The 0–0 Franck–Condon factor for ¹¹B³²S⁻ → ¹¹B³²S

In the photodetachment of ¹¹B³²S⁻, each electronic state has a vibrational Hamiltonian H = −B d²/dρ² + V on ρ = r/rₑ > 0, where r is the bond length and z = 1 − 1/ρ. In cm⁻¹, for the reduced mass 8.1894 u, without rotation or electron spin:

¹¹B³²S⁻ (¹Σ⁺): rₑ = 1.696 Å, B = 0.7156, V = 342300z² − 294000z³ − 353000z⁴ − 56000z⁵ + 6300000z⁶, fitted to CCSD(T)/def2-TZVPPD energies from 1.46 to 2.06 Å.
¹¹B³²S (²Σ⁺): rₑ = 1.621 Å, B = 0.7834, V = 443000z² − 347000z³ − 738000z⁴ − 429000z⁵ + 11000000z⁶, fitted to CCSD(T)/def2-TZVPP energies from 1.40 to 1.94 Å.

Outside those ranges each V is only made to keep a single well. These rounded numbers define the problem. Use energy bounds to enclose q, the squared overlap in r of the two exact ground states. All claims are about this model, not about experiment.

Bounds, including any figure marked "at least", are rounded outwards (lower ones down, upper ones up), with Eckart's ε − L and α rounded up, and β − L down. Percentages, ratios and ⟨V⟩ (as ε less the kinetic energy) come from the printed numbers, but ε − L for several functions does not.

If a trial state has energy ε, and L ≤ E₀ and ε < β ≤ E₁, then Eckart's inequality limits its angle α from the ground state: sin²α ≤ (ε − L)/(β − L), in radians. A better L is Temple's, ε − σ²/(β − ε), where σ² is the energy variance. Kratzer's potential D(z − η)² supplies a first L, and β, through its levels D(1 − η)²(1 − g/n²), with g = D/B and n = v + ½ + √(g + ¼).

For ¹¹B³²S⁻, V ≥ 269560z² (g = 376690) gives L = 438.8, and V ≥ 270000(z − 0.0008)² − 1 gives β = 1310.9. The state ρ^690.64 exp(−689ρ) has kinetic energy 0.7156·689²/1380.28 = 246.117 and ⟨V⟩ ≈ 247.326, so ε ≤ 493.443. Then sin²α ≤ 54.7/872.1, and α ≤ 0.254. Its energy variance is 196.2, so Temple's bound is L = 493.202, which gives sin²α ≤ 0.241/817.6 and α ≤ 0.0172. On a grid, uncertified, α = 0.0048.

For ¹¹B³²S, V ≥ 345400z² (g = 440900) gives L = 519.7, and V ≥ 347000(z − 0.0008)² − 2 gives β = 1554. The state ρ^749.6 exp(−748ρ) has kinetic energy 0.7834·748²/1498.2 = 292.561 and ⟨V⟩ ≈ 294.642, so ε ≤ 587.203. Then sin²α ≤ 67.6/1034, and α ≤ 0.259. Its energy variance is 216.6, so Temple's bound is L = 586.978, which gives sin²α ≤ 0.225/967.0 and α ≤ 0.0153. On a grid, uncertified, α = 0.0042.

In r the trial states decay as exp(−406.25000r) and exp(−461.44355r), and peak at 1.7000 and 1.6245 Å. With I(n, k) = Γ(n)/kⁿ their overlap is

I(1441.24, 867.69355)/√(I(1382.28, 812.5)·I(1500.2, 922.8871)) ≈ 0.68871 ≈ cos 0.81109.

Angles between states obey the triangle inequality, so with Temple's bounds the exact states are 0.81109 ± 0.0325 apart, and 0.441 ≤ q ≤ 0.507. The table's later rows mix in neighbouring powers of ρ, equally on both sides, and θ is the angle between the two trial states.

functions | L from | ε − L of ¹¹B³²S⁻ | α of ¹¹B³²S⁻ | ε − L of ¹¹B³²S | α of ¹¹B³²S | θ | q | width/0.474600 | time
1 | Kratzer | 54.7 | 0.254 | 67.6 | 0.259 | 0.8111 | [0.05, 0.92] | 183% | –
1 | Temple | 0.241 | 0.0172 | 0.225 | 0.0153 | 0.81109 | [0.441, 0.507] | 14% | 5 ms
3 | Temple | 0.241 | 0.0172 | 0.223 | 0.0152 | 0.81152 | [0.441, 0.507] | 14% | 10 ms
5 | Temple | 6.70×10⁻⁵ | 0.000287 | 4.57×10⁻⁵ | 0.000218 | 0.8108186 | [0.4740, 0.4751] | 0.23% | 10 ms
7 | Temple | 4.14×10⁻⁶ | 7.12×10⁻⁵ | 6.12×10⁻⁶ | 7.96×10⁻⁵ | 0.8108153 | [0.47444, 0.47475] | 0.065% | 20 ms
9 | Temple | 1.03×10⁻⁸ | 3.55×10⁻⁶ | 4.39×10⁻⁹ | 2.14×10⁻⁶ | 0.810815003 | [0.474588, 0.474600] | 0.0025% | 30 ms

Three functions gain almost nothing over one. From 1 to 9 functions the sum of Temple's two gaps shrinks 3.2×10⁷-fold, but that of the angles, which go as their square roots, only 5700-fold. In the last row ¹¹B³²S⁻ contributes 62% of the total. Harmonic states exp(−a(r − rₑ)²/2), with a₁ = 240.445 and a₂ = 286.183 Å⁻² and centres 0.075 Å apart, would give q = [2√(a₁a₂)/(a₁ + a₂)]·exp(−0.075²a₁a₂/(a₁ + a₂)) ≈ 0.47770, too high by at least 0.0031. In the Franck–Condon approximation, at least 52.5% of the transitions leave ¹¹B³²S vibrationally excited. The nine functions put the zero-point energies in [493.37593, 493.37594] and [587.14085, 587.14086], so it changes by an amount in [93.76491, 93.76493] cm⁻¹.

Gaps and ratios use the printed bounds unless stated. Intermediate decimals and uncertified values are each rounded from full precision.